Handy–Bessis bounds for the potential 5/r + r (five dimensions, ℓ = 1)

A particle in five dimensions has H = p² + V(r), with V = 5/r + r and ħ = 2m = 1. Its angular momentum is ℓ = 1. Bound the lowest level of this sector, E₀.

Bounds, including derived ones, are rounded outwards (lower ones down, upper ones up). Widths and widening factors come from the printed numbers.

The reduced radial function u obeys −u″ + Uu = Eu, with U = 6r⁻² + 5r⁻¹ + r, and vanishes at the origin like r³. The lowest state has no node, so μₜ = ∫rᵗ Gu dr, with G = r³, are the moments of a positive measure. For a test function Gh, (H − E)Gh = GR with
  R = −h″ − 6r⁻¹h′ + (r + 5r⁻¹ − E)h.
At E = E₀, ∫GRu dr = 0. Taking h = rᵗ gives
  μₜ₊₁ − Eμₜ + 5μₜ₋₁ − t(t + 5)μₜ₋₂ = 0
With μ₀ = 1, in terms of E and μ₁,
  μ₋₁ = 0.2E − 0.2μ₁
  μ₂ = −5 + 1.2E − 1.2μ₁ + Eμ₁
  μ₃ = 14 − 5E + 1.2E² − 5μ₁ − 1.2Eμ₁ + E²μ₁
  μ₄ = 25 + 8E − 5E² + 1.2E³ + 30μ₁ − 10Eμ₁ − 1.2E²μ₁ + E³μ₁
  μ₅ = −250 + 93.2E + 2E² − 5E³ + 1.2E⁴ − 18.2μ₁ + 72Eμ₁ − 15E²μ₁ − 1.2E³μ₁ + E⁴μ₁

Their Hankel matrix must be positive, also when weighted by r⁻¹. For instance,
  μ₂ − μ₁² = −5 + 1.2E − 1.2μ₁ + Eμ₁ − μ₁² ≥ 0
  μ₁μ₃ − μ₂² = −25 + 12E − 1.44E² + 2μ₁ + 7.88Eμ₁ − 1.2E²μ₁ − 6.44μ₁² + 1.2Eμ₁² ≥ 0
Where that fails, some h has R > 0, which the integral above forbids at E₀. At E = 5.54,
  h = r³ + 1000r² − 11000r + 32700
  h′ = 3r² + 2000r − 11000
  h″ = 6r + 2000
  R = r⁴ + 994.46r³ − 16535r² + 98616r − 250158 + 229500r⁻¹
R is positive for r > 0, with minimum 140 at r ≈ 5.48. As h > 0 too, the local energy E + R/h exceeds E, and E₀ > 5.54 (Barta).
At E = 6.07,
  h = r⁷ + 10000r⁶ − 350000r⁵ + 4940000r⁴ − 35300000r³ + 129100000r² − 202400000r + 44310000
  h′ = 7r⁶ + 60000r⁵ − 1750000r⁴ + 19760000r³ − 105900000r² + 258200000r − 202400000
  h″ = 42r⁵ + 300000r⁴ − 7000000r³ + 59280000r² − 211800000r + 258200000
  R = r⁸ + 9993.93r⁷ − 410695r⁶ + 7114416r⁵ − 67695800r⁴ + 385571000r³ − 1340377000r² + 2765578000r − 3088361700 + 1435950000r⁻¹
R is positive for r > 0, with minimum 85000 at r ≈ 4.03. Here h changes sign at r ≈ 0.259 and 5.88. Kept only where h < 0, so that hR < 0, the test function is a trial state of energy below E, so E₀ < 6.07.
The table has the best bounds found as more moments are used, each with an exactly checked h. Diagonalization guides the search for E. The interval's width is relative to the first excitation energy in this sector, E₁ − E₀ ≈ 1.17.

moments up to | matrix size | E₀ | width | seconds
r² | 2 | ≥ 4.46 | — | 0.03
r⁴ | 3 | ≥ 5.57 | — | 0.03
r⁶ | 4 | [5.84, 7.37] | 1.3 | 0.05
r⁸ | 5 | [5.91, 6.05] | 0.12 | 0.04
r¹⁰ | 6 | [5.938, 5.991] | 0.045 | 0.05
r¹² | 7 | [5.9760, 5.986] | 0.0085 | 0.07
r¹⁴ | 8 | [5.97829, 5.9810] | 0.0023 | 0.07
r¹⁶ | 9 | [5.97837, 5.97891] | 4.6×10⁻⁴ | 0.09
r²⁰ | 11 | [5.978754, 5.978781] | 2.3×10⁻⁵ | 0.1
r²⁴ | 13 | [5.9787605, 5.97876164] | 9.7×10⁻⁷ | 0.2
r²⁸ | 15 | [5.97876136, 5.97876141] | 4.3×10⁻⁸ | 0.3

With moments up to r¹⁰: leaving out the matrix weighted by r⁻¹ widens the interval to [5.930, 5.991], by a factor of 1.15. Any positive factor may multiply both the measure and the test function, which changes the recursion. With moments up to r¹⁰, and factors scaled to the diagonalized state's size:

factor | E₀ | width
exp(−0.4r) | [5.9749, 5.993] | 0.015
exp(−r) | [5.9757, 5.9793] | 0.0031
exp(−3r) | [5.9768, 5.986] | 0.0079

With the factor exp(−r),
  R = −h″ + (2 − 6r⁻¹)h′ + (r − 1 + 11r⁻¹ − E)h
  μₜ₊₁ − [1 + E]μₜ + (2t + 11)μₜ₋₁ − t(t + 5)μₜ₋₂ = 0
At E = 5.97,
  h = r⁷ − 33r⁶ + 414r⁵ − 2370r⁴ + 5600r³ − 3100r² + 3800r + 3750
  h′ = 7r⁶ − 198r⁵ + 2070r⁴ − 9480r³ + 16800r² − 6200r + 3800
  h″ = 42r⁵ − 990r⁴ + 8280r³ − 28440r² + 33600r − 6200
  R = r⁸ − 39.97r⁷ + 669.01r⁶ − 6098.58r⁵ + 32990.9r⁴ − 107862r³ + 205927r² − 203636r + 66662.5 + 18450r⁻¹
R is positive for r > 0, with minimum 7.3 at r ≈ 3.61. Also h > 0, so E₀ > 5.97.
At E = 5.993,
  h = r⁷ + 1000r⁶ − 20200r⁵ + 137000r⁴ − 308000r³ + 20000r² − 420000r − 110000
  h′ = 7r⁶ + 6000r⁵ − 101000r⁴ + 548000r³ − 924000r² + 40000r − 420000
  h″ = 42r⁵ + 30000r⁴ − 404000r³ + 1644000r² − 1848000r + 40000
  R = r⁸ + 993.007r⁷ − 27168r⁶ + 301174.6r⁵ − 1756241r⁴ + 5786844r³ − 10727860r² + 10519060r − 4970770 + 1310000r⁻¹
R is positive for r > 0, with minimum 420 at r ≈ 4.29. Here h changes sign at r ≈ 6.88, so E₀ < 5.993.

moments up to | E₀ with this factor | width | seconds
r² | ≥ 5.66 | — | 0.02
r⁴ | [5.73, 6.17] | 0.38 | 0.04
r⁶ | [5.949, 6.06] | 0.095 | 0.05
r⁸ | [5.972, 5.989] | 0.015 | 0.05
r¹⁰ | [5.9757, 5.9793] | 0.0031 | 0.05
r¹² | [5.97863, 5.9793] | 5.7×10⁻⁴ | 0.07
r¹⁴ | [5.978711, 5.978782] | 6.1×10⁻⁵ | 0.08
r¹⁶ | [5.978756, 5.9787643] | 7.1×10⁻⁶ | 0.1
r²⁰ | [5.97876119, 5.97876144] | 2.1×10⁻⁷ | 0.1

Together, these bounds put E₀ in [5.97876136, 5.97876141].

Perturbation theory about the Coulomb potential −6/r, whose lowest state is r³ exp(−r), multiplies that state by 1 + h₁ + h₂ + …, with
  h₁ = (22r − 3r²)/12
  h₂ = (424r² − 120r³ + 9r⁴)/288
Its partial sums, of the terms as rounded, compare with the best bounds on E₀ as follows.

order | energy term | sum | (sum − nearer bound)/(E₁ − E₀)
0 and 1 | 37/6 ≈ 6.167 | 6.167 | 0.16
2 | −4/9 ≈ −0.444 | 5.723 | −0.22
3 | 35/36 ≈ 0.972 | 6.695 | 0.61
4 | −7567/1728 ≈ −4.379 | 2.316 | −3.1
5 | 74725/2592 ≈ 28.829 | 31.145 | 22

Let E* be the lowest level for ℓ = 2. With test functions r⁴ exp(−r) h,
  R = −h″ + (2 − 8r⁻¹)h′ + (r − 1 + 13r⁻¹ − E)h
  μₜ₊₁ − [1 + E]μₜ + (2t + 13)μₜ₋₁ − t(t + 7)μₜ₋₂ = 0
  μ₋₁ = (1 + E − μ₁)/13
  μ₂ = (−187 + 8E + 5μ₁ + 13Eμ₁)/13
  μ₃ = (47 − 179E + 8E² − 216μ₁ + 18Eμ₁ + 13E²μ₁)/13
At E = 6.45,
  h = r⁵ + 200r⁴ − 2800r³ + 10000r² − 1500r + 7000
  h′ = 5r⁴ + 800r³ − 8400r² + 20000r − 1500
  h″ = 20r³ + 2400r² − 16800r + 20000
  R = r⁶ + 192.55r⁵ − 4267r⁴ + 35000r³ − 138000r² + 272175r − 254650 + 103000r⁻¹
R is positive for r > 0, with minimum 170 at r ≈ 3.52. Also h > 0, so E* > 6.45.
At E = 6.58,
  h = r⁵ − 25r⁴ + 210r³ − 580r² − 160r + 600
  h′ = 5r⁴ − 100r³ + 630r² − 1160r − 160
  h″ = 20r³ − 300r² + 1260r − 1160
  R = r⁶ − 32.58r⁵ + 422.5r⁴ − 2756.8r³ + 9326.4r² − 14347.2r + 3492 + 9080r⁻¹
R is positive for r > 0, with minimum 5.8 at r ≈ 5.12. Here h changes sign at r ≈ 1.06 and 7.51, so E* < 6.58.
Moments up to r²⁰ put E* in [6.52326001, 6.52326018], and E* − E₀ in [0.54449860, 0.54449882].